Bazley's projection for a perturbed Coulomb problem in three dimensions

(a) A particle in three dimensions has H = −∇² + V with V = V₀ + P, V₀ = −2/r and P = 2r/5 (ħ²/2m = 1). E₀ is its lowest energy. Bound E₀ from below using only matrix elements of 1/P.
(b) As in (a), with V₀ = −4/r.
(c) As in (a), with V₀ = −6/r.

Bounds are rounded outwards (lower ones down, upper ones up). Gaps and percentages come from the rounded numbers as printed.

(a) The ground state has no node, so work among radial states. Here ∇²ψ = ψ″ + 2ψ′/r, with weight r².

With V₀ alone the levels are eₙ = −1/(n + 1)², so E₀ ≥ −1. As P > 0, Cauchy–Schwarz gives P ≥ Σ|φᵢ⟩(M⁻¹)ᵢⱼ⟨φⱼ| over the first few eigenfunctions, with Mᵢⱼ = (φᵢ, φⱼ/P). This leaves all other levels unmoved. Here 1/P = 5/(2r). In units of ‖φ₀‖², the weighted integral of rⁿe^(−kr) is 4(n + 2)!/k^(n + 3).

Start with φ₀ = e^(−r):
  M₀₀ = ∫(5/(2r))e^(−2r) = 5/2
The lowest level moves to −1 + 2/5 = −3/5, which is under e₁ = −1/4 and so bounds E₀.

Add φ₁ = (1 − r/2)e^(−r/2), of energy −1/4 and squared norm 8:
  M₀₁ = ∫(5/(2r) − 5/4)e^(−3r/2) = 40/9 − 80/27 = 40/27
  M₁₁ = ∫(5/(2r) − 5/2 + 5r/8)e^(−r) = 10 − 20 + 15 = 5
On this span the operator is diag(e) + M⁻¹diag(‖φ‖²) = [[−1547/3005, −3456/3005], [−432/3005, 20323/12020]]. Its characteristic equation 60100E² − 70675E − 62249 = 0 has no root below −0.59, which is under e₂ = −1/9 and so bounds E₀.

Upper bound. Take ψ = (1 + r/2)φ with φ = e^(−3r/2). Averaging over the normalized φ², ⟨rⁿ⁺¹⟩/⟨rⁿ⟩ = (n + 3)/3, so ⟨1/r⟩ = 3/2, ⟨r⟩ = 1, ⟨r²⟩ = 4/3 and ⟨r³⟩ = 20/9. Then
  norm = ⟨r²/4 + r + 1⟩ = 1/3 + 1 + 1 = 7/3
  kinetic = ⟨9r²/16 + 3r/2 + 1⟩ = 3/4 + 3/2 + 1 = 13/4
  potential = ⟨r³/10 + 2r²/5 − r/10 − 2 − 2/r⟩ = 2/9 + 8/15 − 1/10 − 2 − 3 = −391/90
and E₀ ≤ (13/4 − 391/90)/(7/3) = −197/420 < −0.469.

So −0.590 ≤ E₀ ≤ −0.469, a gap of 23% of the shift that P causes (0.529). Numerically (uncertified) E₀ ≈ −0.4713. On the same scale the lower bounds −1.000, −0.600 and −0.590 miss it by 100%, 24% and 22%, and the upper by 0.43%.

(b) With V₀ alone the levels are eₙ = −4/(n + 1)², so E₀ ≥ −4. Here 1/P = 5/(2r). In units of ‖φ₀‖², the weighted integral of rⁿe^(−kr) is 32(n + 2)!/k^(n + 3).

Start with φ₀ = e^(−2r):
  M₀₀ = ∫(5/(2r))e^(−4r) = 5
The lowest level moves to −4 + 1/5 = −19/5, which is under e₁ = −1 and so bounds E₀.

Add φ₁ = (1 − r)e^(−r), of energy −1 and squared norm 8:
  M₀₁ = ∫(5/(2r) − 5/2)e^(−3r) = 80/9 − 160/27 = 80/27
  M₁₁ = ∫(5/(2r) − 5 + 5r/2)e^(−2r) = 20 − 40 + 30 = 10
On this span the operator is diag(e) + M⁻¹diag(‖φ‖²) = [[−11291/3005, −1728/3005], [−216/3005, −89/3005]]. Its characteristic equation 15025E² + 56900E + 1051 = 0 has no root below −3.769, which is under e₂ = −4/9 and so bounds E₀.

Upper bound. Take ψ = φ = e^(−2r). Averaging over the normalized φ², ⟨rⁿ⁺¹⟩/⟨rⁿ⟩ = (n + 3)/4, so ⟨1/r⟩ = 2 and ⟨r⟩ = 3/4. Then
  norm = 1
  kinetic = 4
  potential = ⟨2r/5 − 4/r⟩ = 3/10 − 8 = −77/10
and E₀ ≤ (4 − 77/10) = −37/10 = −3.7.

So −3.769 ≤ E₀ ≤ −3.700, a gap of 24% of the shift that P causes (0.293). Numerically (uncertified) E₀ ≈ −3.7068. On the same scale the lower bounds −4.000, −3.800 and −3.769 miss it by 100%, 32% and 21%, and the upper by 2.3%.

(c) With V₀ alone the levels are eₙ = −9/(n + 1)², so E₀ ≥ −9. Here 1/P = 5/(2r). In units of ‖φ₀‖², the weighted integral of rⁿe^(−kr) is 108(n + 2)!/k^(n + 3).

Start with φ₀ = e^(−3r):
  M₀₀ = ∫(5/(2r))e^(−6r) = 15/2
The lowest level moves to −9 + 2/15 = −133/15, which is under e₁ = −9/4 and so bounds E₀.

Add φ₁ = (1 − 3r/2)e^(−3r/2), of energy −9/4 and squared norm 8:
  M₀₁ = ∫(5/(2r) − 15/4)e^(−9r/2) = 40/3 − 80/9 = 40/9
  M₁₁ = ∫(5/(2r) − 15/2 + 45r/8)e^(−3r) = 30 − 60 + 45 = 15
On this span the operator is diag(e) + M⁻¹diag(‖φ‖²) = [[−26559/3005, −1152/3005], [−144/3005, −19269/12020]]. Its characteristic equation 60100E² + 627525E + 850419 = 0 has no root below −8.841, which is under e₂ = −1 and so bounds E₀.

Upper bound. Take ψ = φ = e^(−3r). Averaging over the normalized φ², ⟨rⁿ⁺¹⟩/⟨rⁿ⟩ = (n + 3)/6, so ⟨1/r⟩ = 3 and ⟨r⟩ = 1/2. Then
  norm = 1
  kinetic = 9
  potential = ⟨2r/5 − 6/r⟩ = 1/5 − 18 = −89/5
and E₀ ≤ (9 − 89/5) = −44/5 = −8.8.

So −8.841 ≤ E₀ ≤ −8.800, a gap of 21% of the shift that P causes (0.199). Numerically (uncertified) E₀ ≈ −8.8014. On the same scale the lower bounds −9.000, −8.867 and −8.841 miss it by 100%, 33% and 20%, and the upper by 0.70%.